A ground-state bootstrap for a spin-½ chain with XIX, ZZZ, XZ and ZX terms

Each site n ∈ ℤ has a spin ½, with Pauli matrices Xₙ, Yₙ, Zₙ, and

H = Σₙ [−XₙXₙ₊₂ − ZₙZₙ₊₁Zₙ₊₂ − 0.5 (XₙZₙ₊₁ + ZₙXₙ₊₁)].

Without a trial state, bound ⟨ZₙXₙ₊₂⟩ and the energy per site, e, in every translation-invariant ground state.

Bounds are rounded outwards (lower ones down, upper ones up). Widths and percentages come from the printed bounds.

A ground state is stationary and no local operator A can lower its energy, so ⟨[H, A]⟩ = 0 and ⟨A†[H, A]⟩ ≥ 0. Here

[H, Xₙ] = 2i(−0.5Xₙ₋₁Yₙ − 0.5YₙXₙ₊₁ − Zₙ₋₂Zₙ₋₁Yₙ − Zₙ₋₁YₙZₙ₊₁ − YₙZₙ₊₁Zₙ₊₂),
[H, Yₙ] = 2i(0.5Xₙ₋₁Xₙ − 0.5Zₙ₋₁Zₙ + 0.5XₙXₙ₊₁ − 0.5ZₙZₙ₊₁ − Xₙ₋₂Zₙ − ZₙXₙ₊₂ + Zₙ₋₂Zₙ₋₁Xₙ + Zₙ₋₁XₙZₙ₊₁ + XₙZₙ₊₁Zₙ₊₂),
[H, Zₙ] = 2i(0.5Zₙ₋₁Yₙ + 0.5YₙZₙ₊₁ + Xₙ₋₂Yₙ + YₙXₙ₊₂).

A semidefinite program over locally translation-invariant density matrices on four spins gives only ⟨ZₙXₙ₊₂⟩ ≥ −1. Each line adds one equation, or the real part of one inequality, rescaled and with its strings translated to the origin. It was picked for its gain and brevity, from up to 12 violated ones tried at that step. Its value at the previous optimum and the program's new bound follow.
- A = Z₁Y₂: ⟨Z₁ − 2X₁Z₂ − 2Z₁X₃ + 2X₁Z₂Z₃ − 2Y₁Y₂X₃ − Z₁X₂X₃ − Z₁Y₂Y₃ + Z₁Z₂Z₃ + 2Z₁Z₂X₄ − 2X₁Y₃Y₄ − 2Z₁X₂Z₃Z₄⟩ = 0 (was 2.00), and now ⟨ZₙXₙ₊₂⟩ ≥ −0.938.
- A = Y₁: ⟨X₁X₂ − Z₁Z₂ − X₁Z₃ − Z₁X₃ + X₁Z₂Z₃ + Z₁X₂Z₃ + Z₁Z₂X₃⟩ = 0 (was 1.34), and now ⟨ZₙXₙ₊₂⟩ ≥ −0.882.
- A = Y₁ + Y₂ − 2iX₁X₂: ⟨7X₁Z₂ − 4Y₁Y₂ + 7Z₁X₂ − 2X₁X₂Z₃ − 2Z₁X₂X₃ + 14Z₁Z₂Z₃ − 4Z₁Z₂X₄ − 4X₁Z₃Z₄⟩ ≥ 4 (was −0.16), and now ⟨ZₙXₙ₊₂⟩ ≥ −0.836.
- A = X₁Y₂: ⟨X₁ + X₁X₂X₃ − 2X₁X₂Z₃ − X₁Y₂Y₃ − X₁Z₂Z₃ − 2X₁Z₂X₄ + 2X₁X₂Z₃Z₄ − 2Z₁Z₂Y₃Y₄⟩ = 0 (was 1.05), and now ⟨ZₙXₙ₊₂⟩ ≥ −0.813.

Starting afresh from ⟨ZₙXₙ₊₂⟩ ≤ 1:
- A = Z₁Y₂: ⟨Z₁ − 2X₁Z₂ − 2Z₁X₃ + 2X₁Z₂Z₃ − 2Y₁Y₂X₃ − Z₁X₂X₃ − Z₁Y₂Y₃ + Z₁Z₂Z₃ + 2Z₁Z₂X₄ − 2X₁Y₃Y₄ − 2Z₁X₂Z₃Z₄⟩ = 0 (was −2.00), and now ⟨ZₙXₙ₊₂⟩ ≤ 0.923.
- A = Y₁: ⟨X₁X₂ − Z₁Z₂ − X₁Z₃ − Z₁X₃ + X₁Z₂Z₃ + Z₁X₂Z₃ + Z₁Z₂X₃⟩ = 0 (was −0.83), and now ⟨ZₙXₙ₊₂⟩ ≤ 0.877.
- A = Y₁ + Y₂ − 2iX₁X₂: ⟨7X₁Z₂ − 4Y₁Y₂ + 7Z₁X₂ − 2X₁X₂Z₃ − 2Z₁X₂X₃ + 14Z₁Z₂Z₃ − 4Z₁Z₂X₄ − 4X₁Z₃Z₄⟩ ≥ 4 (was 0.28), and now ⟨ZₙXₙ₊₂⟩ ≤ 0.831.
- A = Y₁Z₂: ⟨Z₁ − 2Z₁X₂ − 2X₁Z₃ − X₁X₂Z₃ − 2X₁Y₂Y₃ − Y₁Y₂Z₃ + 2Z₁Z₂X₃ + Z₁Z₂Z₃ − 2Y₁Y₂X₄ + 2X₁Z₃Z₄ − 2Z₁Z₂X₃Z₄⟩ = 0 (was 1.58), and now ⟨ZₙXₙ₊₂⟩ ≤ 0.790.

Starting afresh from e ≤ 1.444:
- A = X₂ − 3iZ₁Y₂: ⟨12Z₁ + 5X₁Z₂ + 14Z₁X₂ + 36X₁X₃ + 3Z₁X₃ + 30Z₁Z₂Z₃ + 6Z₁Z₃Z₄⟩ ≥ 0 (was −60.09), and now e ≤ 0.515.
- A = Y₁ − 2iX₁X₂ + iZ₁Z₂: ⟨8X₁Z₂ − 3Y₁Y₂ + 6Z₁X₂ + 4X₁X₃ − Z₁Z₃ − 2X₁Z₄ + 11Z₁Z₂Z₃ − 4Z₁Z₂X₄⟩ ≥ 3 (was −10.70), and now e ≤ 0.242.
- A = Z₁ + 2Z₁Z₂: ⟨4X₁ + 9X₁Z₂ + 9Z₁X₂ + 36X₁X₃ + 8X₁Z₂X₃ + 4Z₁X₂Z₃ + 8X₁X₃Z₄⟩ ≥ 0 (was −22.15), and now e ≤ 0.185.

The state may be averaged over complex conjugation and over the Pauli strings that commute with H, which settles many equations. With the remaining ones that fit the window (for single strings A within it), and the inequalities of all A on k adjacent spins, the bounds are as follows. Widths are those of e, relative to the estimate |e| ≈ 1.45128 from the trial state below.

spins | k | equations | ⟨ZₙXₙ₊₂⟩ | e | width / |e| | time
3 | 1 | 1 | −1 to 1 | −2.107 to 0.106 | 152% | 0.08 s
4 | 2 | 5 | −0.713 to 0.655 | −1.649 to −0.247 | 97% | 0.1 s
5 | 3 | 22 | −0.442 to 0.447 | −1.5027 to −0.607 | 62% | 2 s
6 | 3 | 92 | −0.394 to 0.416 | −1.502 to −0.614 | 61% | 27 s

A matrix-product state of bond dimension 32 has ⟨ZₙXₙ₊₂⟩ = 0.3675 and proves e ≤ −1.45128. On five spins:

conditions | ⟨ZₙXₙ₊₂⟩
equations only | −0.665 to 0.665
equations, k = 1 | −0.646 to 0.641
equations, k = 2 | −0.561 to 0.546
equations, k = 3 | −0.442 to 0.447
e ≤ −1.45128 only | −0.173 to 0.428
equations, k = 3, e ≤ −1.45128 | −0.053 to 0.393

The interval from commutators, of width 0.889, is 1.5 times wider than the one from the trial energy, of width 0.601. On five spins positivity alone gives e ≥ −1.5067, and commutators raise that to −1.5027, closing about 7% of its gap to −1.45128. Without a trial state, the best bounds are −0.394 ≤ ⟨ZₙXₙ₊₂⟩ ≤ 0.416 and −1.502 ≤ e ≤ −0.614. They come from the first table's row for six spins. The programs' certificates are not printed.